A parabolic quantum dot with Dresselhaus coupling in a magnetic field

An electron in the continuum plane has H = ½π² + 18r² + 0.75(σ_xπ_x − σ_yπ_y), with π = p + 1.75(−y, x) for a field B = 3.5, Pauli matrices σ and ħ = m = e = 1. Enclose E, the second level with J = L_z − σ_z/2 = 3/2.

Bounds, including intermediate ones, are rounded outwards (lower ones down, upper ones up). Relative gaps and percentages come from the printed numbers.

The Fock–Darwin frequencies are Ω = √(36 + 3.0625) = 6.25 and Ω ± B/2 = 8 and 4.5. With n₊ and n₋ circular quanta, L_z = n₊ − n₋ and the energy is 6.25 + 8n₊ + 4.5n₋. The coupling raises n₊ while turning ↓ to ↑, with the squared element (0.75·8)²(n₊ + 1)/6.25 = 5.76(n₊ + 1), and raises n₋ while turning ↑ to ↓, with 1.8225(n₋ + 1). The sector is a chain with energies aᵢ and bonds bᵢ from i to i + 1:
i | n₊, n₋, spin | aᵢ | bᵢ²
0 | 1, 0, ↓ | 14.25 | 11.52
1 | 2, 0, ↑ | 22.25 | 1.8225
2 | 2, 1, ↓ | 26.75 | 17.28
3 | 3, 1, ↑ | 34.75 | 3.645
4 | 3, 2, ↓ | 39.25 | 23.04
5 | 4, 2, ↑ | 47.25 | 5.4675
6 | 4, 3, ↓ | 51.75 | 28.8
7 | 5, 3, ↑ | 59.75 | 7.29

Cutting the chain gives upper bounds. For lower bounds, Cauchy–Schwarz trades each bond b of the tail for shifts −w and −b²/w of its two sites. If the tail then stays above ε, there are at most as many levels below ε as negative pivots dᵢ = aᵢ − ε − bᵢ²/dᵢ₊₁.

Keep 3 sites, with w alternating between 1.5 and 0.25 from b₂ on. Site 3 becomes 34.75 − 0.25 − 17.28/1.5 ≥ 22.98, and site 4 becomes 39.25 − 1.5 − 3.645/0.25 ≥ 23.17. Every two sites these rise by 8.7 and 5.2. At ε = 22.83:
  d₂ = 3.92 − 1.5 ≈ 2.42
  d₁ = −0.58 − 1.8225/2.42 ≈ −1.3331
  d₀ = −8.58 + 11.52/1.3331 ≈ 0.062
With one negative pivot, E ≥ 22.83. The plain cut at ε = 23.07 has
  d₂ = 3.68
  d₁ = −0.82 − 1.8225/3.68 ≈ −1.3152
  d₀ = −8.82 + 11.52/1.3152 ≈ −0.061
With two negative pivots, E ≤ 23.07.

Keep 6 sites, with w alternating between 0.2 and 0.79 from b₅ on. Site 6 becomes 51.75 − 0.79 − 5.4675/0.2 ≥ 23.6225000, and site 7 becomes 59.75 − 0.2 − 28.8/0.79 ≥ 23.0943037. Every two sites these rise by 3.4 and 5.2. At ε = 22.8406890:
  d₅ = 24.409311 − 0.2 ≈ 24.209311
  d₄ = 16.409311 − 23.04/24.209311 ≈ 15.45761105
  d₃ = 11.909311 − 3.645/15.45761105 ≈ 11.673504834
  d₂ = 3.909311 − 17.28/11.673504834 ≈ 2.4290357745
  d₁ = −0.590689 − 1.8225/2.4290357745 ≈ −1.340986719
  d₀ = −8.590689 + 11.52/1.340986719 ≈ 0.00000011
With one negative pivot, E ≥ 22.8406890. The plain cut at ε = 22.8406922 has
  d₅ = 24.4093078
  d₄ = 16.4093078 − 23.04/24.40931 ≈ 15.465406
  d₃ = 11.9093078 − 3.645/15.465406 ≈ 11.6736205
  d₂ = 3.9093078 − 17.28/11.6736205 ≈ 2.42904724
  d₁ = −0.5906922 − 1.8225/2.42904724 ≈ −1.340986377
  d₀ = −8.5906922 + 11.52/1.340986377 ≈ −0.00000090
With two negative pivots, E ≤ 22.8406922.

In exact arithmetic, with gaps relative to the oscillator energy 6.25:
sites | first w | lower | upper | relative gap | seconds
2 | 0.8 | 22.79 | 23.50 | 0.11 | 0.04
3 | 1.5 | 22.83 | 23.07 | 0.038 | 0.04
4 | 0.24 | 22.8405 | 22.8467 | 9.9e-4 | 0.04
5 | 0.96 | 22.84068 | 22.84105 | 5.9e-5 | 0.04
6 | 0.2 | 22.8406890 | 22.8406922 | 5.1e-7 | 0.04
8 | 0.18 | 22.84068909882 | 22.84068909924 | 6.7e-11 | 0.05

The eigenstate's weights on sites 0 to 5 are about 0.1037, 0.6645, 0.2053, 0.0260, 4.0e-4 and 1.6e-5 (uncertified). They give ⟨σ_z⟩ ≈ 0.381. Second-order perturbation theory from site 1 gives 22.25 + 11.52/8 − 1.8225/4.5 ≈ 23.285, which is above the best upper bound by 7.1% of 6.25.

The lowest level at six values of J:
J | without the coupling | lower | upper
3/2 | 14.25 | 12.98715 | 12.98716
1/2 | 6.25 | 5.57480 | 5.57481
−1/2 | 6.25 | 5.84093 | 5.84094
−3/2 | 10.75 | 9.99257 | 9.99258
−5/2 | 15.25 | 14.18384 | 14.18385
−7/2 | 19.75 | 18.40361 | 18.40362
Of these, J = 1/2 is the lowest. Any other J has n₊ ≥ 2 or n₋ ≥ 4, so its quanta carry at least 16. Completing squares with a share 0.2 of that energy absorbs the coupling, and leaves at least 6.25 + 0.8·16 + min(−0.72/0.2, −0.405/0.2) ≥ 15.450, so J = 1/2 is the ground state.